Ising model on the bcc lattice, with J₁, J₂, J₃ and Y

The infinite bcc lattice consists of the integer points (x, y, z) with all three coordinates even or all odd, with metric R² = x² + y² + z². Each site has a spin σ = ±1, and H = Σ J σᵢσⱼ + Σ Y σᵢσⱼσₖσₗ, counting each pair once, with couplings labelled by symmetry class. Y acts on every image of the rhombus (1,−1,−1), (0,0,0), (2,0,0), (1,1,1) (6 per site).

class | R² | example | pairs per site
1 | 3 | (0,0,0) to (1,1,1) | 4
2 | 4 | (0,0,0) to (2,0,0) | 3
3 | 8 | (0,0,0) to (2,2,0) | 6

Bound the ground-state energy per site, E₀, for (J₁, J₂, J₃, Y) = (5, 3, 2, 1), (4, 1, 2, 1), (3, 3, 1, −1), (3, 1, −1, 1) and (12, 6, 2, 1).

With spatial averages C = ⟨σᵢσⱼ⟩ and U = ⟨σᵢσⱼσₖσₗ⟩, the energy per site is E = 4J₁C₁ + 3J₂C₂ + 6J₃C₃ + 6YU. An inequality that holds in every state of a small cluster can be averaged over all the cluster's symmetry images. That makes it a linear constraint on these moments in any configuration, periodic or not. Below, a, b, c, … are the values on a cluster's sites, in order, and brackets give the classes of their pairs. Each step adds a constraint that the last optimum violates, and minimizes E again. The steps were picked from a wider search, with the final certificate known.

For (5, 3, 2, 1), E = 20C₁ + 9C₂ + 12C₃ + 6U. Term by term, E ≥ −47 at the moments (C₁, C₂, C₃, U) = (−1, −1, −1, −1).
On the triangle a (0,0,0), b (2,2,0), c (1,1,1) [ac, bc in class 1; ab in 3], ⟨(a+b+c)²⟩ = 3 + 4C₁ + 2C₃ ≥ 1, as the sum is odd, so L₁ = 1 + 2C₁ + C₃ ≥ 0. It was −2 at the last optimum; now linear programming gives E ≥ −27 at (0, −1, −1, −1).
On the right triangle a (0,0,0), b (2,0,0), c (0,2,0) [ab, ac in 2; bc in 3], (a+b+c)² ≥ 1 gives L₂ = 1 + 2C₂ + C₃ ≥ 0. It was −2; now E ≥ −23 at (−1, −1, 1, −1).
On (0,0,0), (2,0,0), (1,1,1) [ac, bc in 1; ab in 2], (a+b+c)² ≥ 1 gives L₃ = 1 + 2C₁ + C₂ ≥ 0. It was −2; now E ≥ −59/3 at (−1/3, −1/3, −1/3, −1).
On the rhombus a (1,−1,−1), b (0,0,0), c (2,0,0), d (1,1,1) [ab, ac, bd, cd in 1; bc in 2; ad in 3; abcd in U], ⟨(1−a)(1−b)(1−c)(1−d) + (1+a)(1+b)(1+c)(1+d)⟩ = 2 + 8C₁ + 2C₂ + 2C₃ + 2U, so L₄ = 1 + 4C₁ + C₂ + C₃ + U ≥ 0. It was −2; now E ≥ −13 at (1/4, 0, −1, −1).
On (2,0,0), (0,2,0), (0,0,2) [all pairs in class 3], (a+b+c)² ≥ 1 gives L₅ = 1 + 3C₃ ≥ 0. It was −2; now E ≥ −29/3 at (1/6, −1/3, −1/3, −1).
On the sites of L₄, ⟨(1−a)(1+b)(1+c)(1−d) + (1+a)(1−b)(1−c)(1+d)⟩ = 2 − 8C₁ + 2C₂ + 2C₃ + 2U, so L₆ = 1 − 4C₁ + C₂ + C₃ + U ≥ 0. It was −4/3; now E ≥ −9 at (0, −1/3, −1/3, −1/3).
The certificate is E + 9 = (3/2)L₂ + (11/2)L₄ + (3/2)L₅ + (1/2)L₆, in which no term is negative. From above, a search of periodic cells suggests σ = −1 only at (0,0,0), (2,0,0), (1,1,1), (1,1,3), with periods (2,2,2), (2,−2,2), (−2,2,2) (8-site cell). Per cell 16 of 32, 16 of 24 and 32 of 48 pairs are antiparallel, which matches the optimum, so E₀ = −9.
Relative to the ordering energy (a uniformly random configuration’s energy minus this one’s), 9, the gap went 422%, 200%, 156%, 119%, 44%, 7.4%, 0, and dropping one constraint reopens it to 22% (L₂), 119% (L₄), 33% (L₅) or 7.4% (L₆). For general couplings the multipliers are (3J₂ − 6Y)/2 on L₂, (J₁ + 6Y)/2 on L₄, (4J₃ − J₂ − 2Y)/2 on L₅ and (6Y − J₁)/2 on L₆. Varying Y alone, the proof holds for 5/6 ≤ Y ≤ 3/2. Above 3/2 the structure is beaten by σ = −1 only where z ≡ 0, 1 mod 4 (4-site cell, B11 order), with moments (0, 1/3, −1/3, −1).

For (4, 1, 2, 1), E = 16C₁ + 3C₂ + 12C₃ + 6U. With L₁ to L₆, E ≥ −29/3 at (−1/6, 1, −1/3, −1).
On the sites of L₂, (b+c−a)² ≥ 1 gives L₇ = 1 − 2C₂ + C₃ ≥ 0. It was −4/3; now E ≥ −9 at (0, 1/3, −1/3, −1).
The certificate is E + 9 = 4L₄ + (5/2)L₅ + (1/2)L₇ + 2(1 + U). Take σ = −1 only where z ≡ 0, 1 mod 4 (4-site cell, B11 order). Per cell 8 of 16, 4 of 12 and 16 of 24 pairs are antiparallel, which matches the optimum, so E₀ = −9.
Relative to the ordering energy, 9, the gap went 7.4%, 0, and dropping one constraint reopens it to 81% (L₄), 33% (L₅) or 7.4% (L₇). The simpler choice of σ = −1 only where x − z ≡ 0 mod 4 (2-site cell) has moments (0, −1/3, −1/3, 1), so the certificate's nonzero terms are L₄ = 4/3, L₇ = 4/3 and 1 + U = 2, and it lies 4·(4/3) + (1/2)·(4/3) + 2·2 = 10 above the lower bound.

For (3, 3, 1, −1), E = 12C₁ + 9C₂ + 6C₃ − 6U. With L₁ to L₇, E ≥ −15 at (−1/3, −1/3, −1/3, 1).
On a (1,1,−1), b (0,0,0), c (2,0,0), d (0,2,0), e (1,1,1) [ab, ac, ad, be, ce, de in 1; ae, bc, bd in 2; cd in 3], ⟨(a+b+c+d+e)²⟩ = 5 + 12C₁ + 6C₂ + 2C₃ ≥ 1, so L₈ = 2 + 6C₁ + 3C₂ + C₃ ≥ 0. It was −4/3; now E ≥ −37/3 at (−1/9, −1/3, −1/3, 1).
On a (0,0,0), b (2,0,0), c (0,2,0), d (2,2,0), e (1,1,1) [ae, be, ce, de in 1; ab, ac, bd, cd in 2; ad, bc in 3], ⟨(a+b+c+d+e)²⟩ = 5 + 8C₁ + 8C₂ + 4C₃ ≥ 1, so L₉ = 1 + 2C₁ + 2C₂ + C₃ ≥ 0. It was −2/9; now E ≥ −35/3 at (−2/9, −1/9, −1/3, 1).
On the centred tetrahedron a (0,0,0), b (2,2,0), c (1,1,1), d (2,0,2), e (0,2,2) [ac, bc, cd, ce in 1; ab, ad, ae, bd, be, de in 3], ⟨(a+b+c+d+e)²⟩ = 5 + 8C₁ + 12C₃ ≥ 1, so L₁₀ = 1 + 2C₁ + 3C₃ ≥ 0. It was −4/9; now E ≥ −57/5 at (−1/5, −1/5, −1/5, 1).
On a (1,1,−1), b (0,0,0), c (2,0,0), d (0,2,0), e (1,1,1), add these lines, whose means follow the arrows:
  2(ab + be) + ac + ad + ce + de → 8C₁
  2(bc + bd) + ae → 5C₂
  cd → C₃
  −acde → −U
Over 2⁵ states the least sum is −3, so L₁₁ = 3 + 8C₁ + 5C₂ + C₃ − U ≥ 0. It was −4/5; now E ≥ −11 at (0, −1/3, −1/3, 1).
The certificate is E + 11 = (3/4)L₂ + (5/4)L₅ + (3/2)L₁₁ + (9/2)(1 − U). Take σ = −1 only where x − z ≡ 0 mod 4 (2-site cell). Per cell 4 of 8, 4 of 6 and 8 of 12 pairs are antiparallel, which matches the optimum, so E₀ = −11.
Relative to the ordering energy, 11, the gap went 36%, 12%, 6.1%, 3.6%, 0, and dropping one constraint reopens it to 3.6% (L₁₁). Dropping just L₂ or L₅ costs nothing. As C₁ = −(5/16)L₂ + (1/16)L₅ + (1/8)L₁₁ − (1/8)(1 − U), any configuration within ε of E₀ has −(5/12)ε ≤ C₁ ≤ (1/12)ε.

For (3, 1, −1, 1), E = 12C₁ + 3C₂ − 6C₃ + 6U. With L₁ to L₁₁, E ≥ −15 at (−1/2, 1, 1, −1).
The certificate is E + 15 = 3L₄ + 9(1 − C₃) + 3(1 + U). Take σ = −1 only where x + y + z ≡ 0, 1 mod 4 (4-site cell, B32 order). Per cell 8 of 16, 12 of 12 and 0 of 24 pairs are antiparallel, and the moments are (0, −1, 1, −1), so E₀ = −15.
Relative to the ordering energy, 15, dropping one constraint reopens the gap to 40% (L₄). The simpler choice of σ = −1 only where x ≡ 0 mod 2 (2-site cell, B2 order) has moments (−1, 1, 1, 1), so the certificate's nonzero term is 1 + U = 2, and it lies 3·2 = 6 above the lower bound.

For (12, 6, 2, 1), E = 48C₁ + 18C₂ + 12C₃ + 6U. With L₁ to L₁₁, E ≥ −72/5 at (−1/5, −1/5, −1/5, 1/5).
On a (1,1,−1), b (0,0,0), c (2,0,0), d (0,2,0), e (2,2,0), f (1,−1,1), g (−1,1,1), k (1,1,1), l (0,0,2), m (2,0,2), o (0,2,2), p (2,2,2), add:
  7(bk + ck + dk + kl) + 4(ab + ac + ad + bf + bg + cf + dg + fl + gl) + 3(ek + km + ko) − kp → 72C₁
  5(bc + bd + bl) + 4(ak + fk + gk) + ce + cm + de + do + ep + lm + lo + mp + op → 36C₂
  5(cd + cl + dl) + 4(af + ag + fg) + be + bm + bo + em + eo + mo − 3(cp + dp + lp) → 24C₃
  4(al + cg + df) − 4(ap + fp + gp) → 0, in a further class 4, with R² = 11
  co + dm + el − 3bp → 0, in a further class 5, with R² = 12
Over 2¹² states the least sum is −24, so L₁₂ = 2 + 6C₁ + 3C₂ + 2C₃ ≥ 0. It was −1/5; now E ≥ −14 at (−1/2, 1/3, 0, 2/3).
The certificate is E + 14 = 7L₄ + L₁₁ + 2L₁₂. Take σ = −1 only where 3x − z ≡ 0, 2 mod 8 (4-site cell). Per cell 12 of 16, 4 of 12 and 12 of 24 pairs are antiparallel, which matches the optimum, so E₀ = −14.
Relative to the ordering energy, 14, the gap went 2.9%, 0, and dropping one constraint reopens it to 71% (L₄) or 2.9% (L₁₂). Dropping just L₁₁ costs nothing. For general couplings the multipliers are (6J₁ − 7J₂ − 6J₃ − 4Y)/2 on L₄, 2J₁ − 3J₂ − 6Y on L₁₀, (6J₁ − 7J₂ − 6J₃ − 16Y)/2 on L₁₁ and 8J₂ + 6J₃ + 14Y − 6J₁ on L₁₂. Varying Y alone, the proof holds for 6/7 ≤ Y ≤ 1.

The searches whose results were kept took 2 s.